Free energy of the spin-½ Heisenberg antiferromagnet on the prismatic pentagonal lattice at T = 4

The infinite prismatic pentagonal lattice has sites A, B and C in each cell (x,y). The bonds are A–B, A–B(−1,0), A–C(0,−1), B–C, C–C(1,0) and their translates, where a bare letter means cell 0. Each site has Pauli matrices σ = (X, Y, Z), and H is the sum of σᵢ·σⱼ over bonds. Bound f = −T ln tr e^(−H/T) per site.

Bounds are rounded outwards (lower ones down, upper ones up). Gaps and their scale Δ come from the printed numbers, and Δ is rounded up.

Cover the lattice with copies of a tile of N sites. The product of their Gibbs states gives Nf ≤ −T ln tr e^(−H_tile/T) + ⟨cut bonds⟩ (Gibbs–Bogoliubov). For a lower bound, put bonds related by H's symmetries in one class, and divide each coupling in the tile by the share of its class that the tiles keep. H is then the mean of that tiling's symmetric images, and as f is concave in H, Nf is at least the scaled tile's free energy.

The tile 1 = A, 2 = B, 3 = C has these levels.
total spin 1/2: −4, 0
total spin 3/2: 2
The trace is 2e^(1) + 2 + 4e^(−1/2) ≈ 9.8627, and the cut bonds average zero, so f ≤ −3.0516. It lacks a class of bond, and so gives no lower bound.

The tile 1 = A(−1,0), 2 = B(−1,0), 3 = C(−1,0), 4 = A, 5 = B, 6 = C, repeated by (2,0) and (0,1), has these levels.
total spin 0: −10, −2 − 2√5, −4, 0, −2 + 2√5
total spin 1: −8.536, −7.058, −4, −3.336, −1.665, −0.831, 2, 2.704, 2.723
total spin 2: 1 − √13, 1 − √5, 2, 1 + √5, 1 + √13
total spin 3: 6
With them unrounded, the trace is e^(5/2) + 3e^(2.13) + 3e^(1.76) + e^(1.62) + 4e^(1) + … ≈ 117.319, so f ≤ −3.1765. Scaling 1–2, 2–4, 4–5 by 4/3 and 2–3, 3–6, 5–6 by 2 makes the trace e^(4.02) + 3e^(3.71) + e^(3.06) + 3e^(2.95) + 3e^(1.74) + … ≈ 334.7, so f ≥ −3.8755.

These are the bounds from the most compact tiles found, with times that leave out that search.
N | bonds kept | f ≥ | f ≤ | time
3 | 2 of 5 | – | −3.0516 | 0.01 s
6 | 6 of 10 | −3.8755 | −3.1765 | 0.02 s
9 | 10 of 15 | −3.7321 | −3.2168 | 0.08 s
12 | 14 of 20 | −3.6945 | −3.2369 | 2 s

Now order the sites by y, then x, then letter. Give each a shield, a few earlier sites, and let h be its bonds to earlier sites. By strong subadditivity, f is at least the mean over sites of ⟨h⟩ − T[S(site and shield) − S(shield)]. Each term alone is at least −T ln λmax(R), where R is e^(−h/T) traced over the site.
A has the earlier neighbours B(−1,0), C(0,−1), and R has eigenvalues 2.000, 2.621 (×3). Its shield then grows by C(−1,0), C(1,−1), C(2,−1), C(3,−1).
B has the earlier neighbour A, and R = 2.227. Its shield then grows by C(−1,0), C(1,−1), C(2,−1), C(3,−1), C(4,−1).
C has the earlier neighbours B, C(−1,0), and R has eigenvalues 2.000, 2.621 (×3). Its shield then grows by C(2,−1), C(1,−1), C(3,−1), C(4,−1).
So −(4/3) ln(2.621 × 2.227 × 2.621) gives f ≥ −3.64. The Markov entropy decomposition instead minimizes that mean over density matrices that agree wherever their images under H's symmetries overlap, with shields grown to k sites. Its gap to the best tiling's f ≤ −3.2369 is given relative to Δ = 0.680, the most that the best lower bound lets f lie below −T ln 2.
k | unknown averages | f ≥ | gap/Δ | time
1 | 5 | −3.6334 | 58% | 0.2 s
2 | 5 | −3.4907 | 37% | 0.1 s
3 | 21 | −3.4594 | 33% | 0.1 s
4 | 58 | −3.4523 | 32% | 0.3 s
5 | 239 | −3.4520 | 32% | 1 s
6 | 883 | −3.4520 | 32% | 11 s

These are some uncertified averages in the density matrices that attain those bounds.
average | k = 1 | k = 2 | k = 6
⟨XX⟩ on A, B | −0.339 | −0.295 | −0.278
⟨XX⟩ on A, C(0,−1) | −0.351 | −0.295 | −0.265
⟨XX⟩ on C, C(1,0) | −0.353 | −0.259 | −0.265
⟨ZZ⟩ on B(−1,0), C(0,−1) | 0.333 | 0.205 | 0.043
⟨ZZ⟩ on B, C(−1,0) | 0.333 | −0.012 | 0.040

For comparison, the high-temperature series −T ln 2 − (5/2)T⁻¹ − (5/3)T⁻² + (53/12)T⁻³ is no bound. It is set beside the bounds on f here.
T | k = 5 ≥ | tiles ≤ | series
16 | −11.253 | −11.203 | −11.252
8 | −5.879 | −5.776 | −5.875
4 | −3.452 | −3.236 | −3.433
2 | −2.634 | −2.212 | −2.501
1 | −2.543 | −1.883 | −0.443